A Landau-level droplet of ten bosons at L = 21 with V₀ and V₂ repulsion: bounds from smaller clusters

Ten bosons in the plane are restricted to one Landau level, with orbitals of angular momentum 0, 1, 2, … and total angular momentum L = 21, which leaves 653 states. A pair of relative angular momentum m (even) has the energy V_m = 1 at m = 0, 0.25 at m = 2 and 0 beyond. Bound the least interaction energy E.

Bounds are rounded outwards (lower ones down, upper ones up), the certificate's constant down, and the first term of each S(x) up. Gaps come from the printed numbers.

The energy is Σ V_m n_m, where n_m ≥ 0 is the mean number of pairs with that m, so conditions on the n_m bound it from below. The m of the 45 pairs sum to 10/2 times the part of L that isn't in the centre of mass, so Σ m n_m ≤ 10·21/2 = 105, a mean m ≤ 7/3. The optimum, on the convex hull of V_m, is n₂ = 37.5 and n₄ = 7.5, with V₂ = 0.25 and V₄ = 0, so E ≥ 37.5·0.25 + 7.5·0 → 9.37.

The guiding-centre structure factor at wave number √x is a mean square. Averaged over directions, that says S(x) = 5 exp(x/2) + Σ n_m L_m(x) ≥ 0, with Laguerre's L_m. With the first term rounded up, that optimum has S(1.5) ≈ 10.59 + 37.5·(−0.875) + 7.5·(−0.289) ≈ −24.4. Imposing it at 19 points up to x = 5 gives 15.01, at n₀ ≈ 11.28, n₂ ≈ 14.93 and n₄ ≈ 18.78 (rounded afterwards). The rounded certificate is V_m ≥ 0.7243 − 0.1435 m + 0.2756 L_m(1.2) for m = 0, 2, …, 20, so E ≥ 45·0.7243 − 0.1435·105 − 0.2756·9.12 ≥ 15.01.

Clusters give another bound. Let e_k(M) be the least energy of k particles with angular momentum M. Any k of the ten have the same energy per pair as the whole, and a mean internal M ≤ 21(k − 1)/9, so the lower convex hull of e_k over all M ≤ 21 bounds that energy. Only M near the mean are listed, but the hull also takes in the others, bounded by diagonalization or by the hull for k − 1.
k = 3, mean M ≤ 14/3: for M = 0 to 9, e₃ ≥ 3, 3, 1.875, 1.3125, 1.3125, 1.0312, 0.4367, 0.4367, 0.4367, 0.104. The one internal state at M = 3 has (3 V₀ + 9 V₂)/4. The hull rests on M = 3 and 6, so E ≥ (45/3)·[(4/9)·1.3125 + (5/9)·0.4367] ≥ 12.38.
k = 4, mean M ≤ 7: for M = 2 to 12, e₄ ≥ 4.5, 3.75, 3, 2.9999, 2.2544, 1.9634, 1.4992, 1.4992, 1.3374, 1.2093, 0.6725. The hull rests on M = 4 and 8, so E ≥ (45/6)·[(1/4)·3 + (3/4)·1.4992] ≥ 14.05.
k = 5, mean M ≤ 28/3: for M = 5 to 14, e₅ ≥ 5.3125, 5.0993, 4.6021, 3.8072, 3.5445, 2.9793, 2.9793, 2.5321, 2.2761, 2.1736. The hull rests on M = 8 and 10, so E ≥ (45/10)·[(1/3)·3.8072 + (2/3)·2.9793] ≥ 14.64.
k = 6, mean M ≤ 35/3: for M = 7 to 16, e₆ ≥ 8.2499, 7.2158, 6.527, 5.9155, 5.625, 4.869, 4.869, 4.4021, 3.9824, 3.681. The hull rests on M = 10 and 12, so E ≥ (45/15)·[(1/6)·5.9155 + (5/6)·4.869] ≥ 15.13.
k = 7, mean M ≤ 14: for M = 9 to 19, e₇ ≥ 10.7319, 9.7579, 9.2081, 8.4173, 8.059, 7.2213, 7.097, 6.8108, 6.3163, 5.7825, 5.5074. The hull rests on M = 14, so E ≥ (45/21)·7.2213 ≥ 15.47.
k = 8, mean M ≤ 49/3: for M = 12 to 21, e₈ ≥ 12.9377, 12.3122, 11.3436, 10.9723, 10.0051, 10.0051, 9.3965, 8.9121, 8.43, 8.0412. The hull rests on M = 16 and 20, so E ≥ (45/28)·[(11/12)·10.0051 + (1/12)·8.43] ≥ 15.86.

From above, the best single configuration, in the orbitals 0³ 3⁷ (exponents are occupations), has n₀, n₂, …, n₁₄ ≈ 14.81, 19.69, 3.94, 6.56, 0, 0, 0, 0 and, from all its unrounded n_m, E ≤ 19.74. Diagonalization gives 13.33, 14.22, 16.61, 0.82, 0.03, 0.0007, 1×10⁻⁵, 6×10⁻⁸ and E ≤ 16.89, with one unit of L in the centre of mass.
bound | largest matrix | E ≥ | gap/16.89 | time
pairs | 1 | 9.37 | 45% | –
pairs and S(x) | 1 | 15.01 | 11% | 7 ms
k = 3 | 12 | 12.38 | 27% | 10 ms
k = 4 | 34 | 14.05 | 17% | 20 ms
k = 5 | 70 | 14.64 | 13% | 20 ms
k = 6 | 136 | 15.13 | 10% | 20 ms
k = 7 | 300 | 15.47 | 8.4% | 50 ms
k = 8 | 525 | 15.86 | 6.1% | 0.1 s

For L = 18 to 23, the best of these methods, rerun at each L, put E in [18.23, 18.55], [17.39, 18.11], [16.55, 16.89], [15.86, 16.89], [15.37, 16.31], [14.88, 15.60]. So it falls strictly on reaching L = 19 and 20, where the lowest state can't be a centre-of-mass excitation.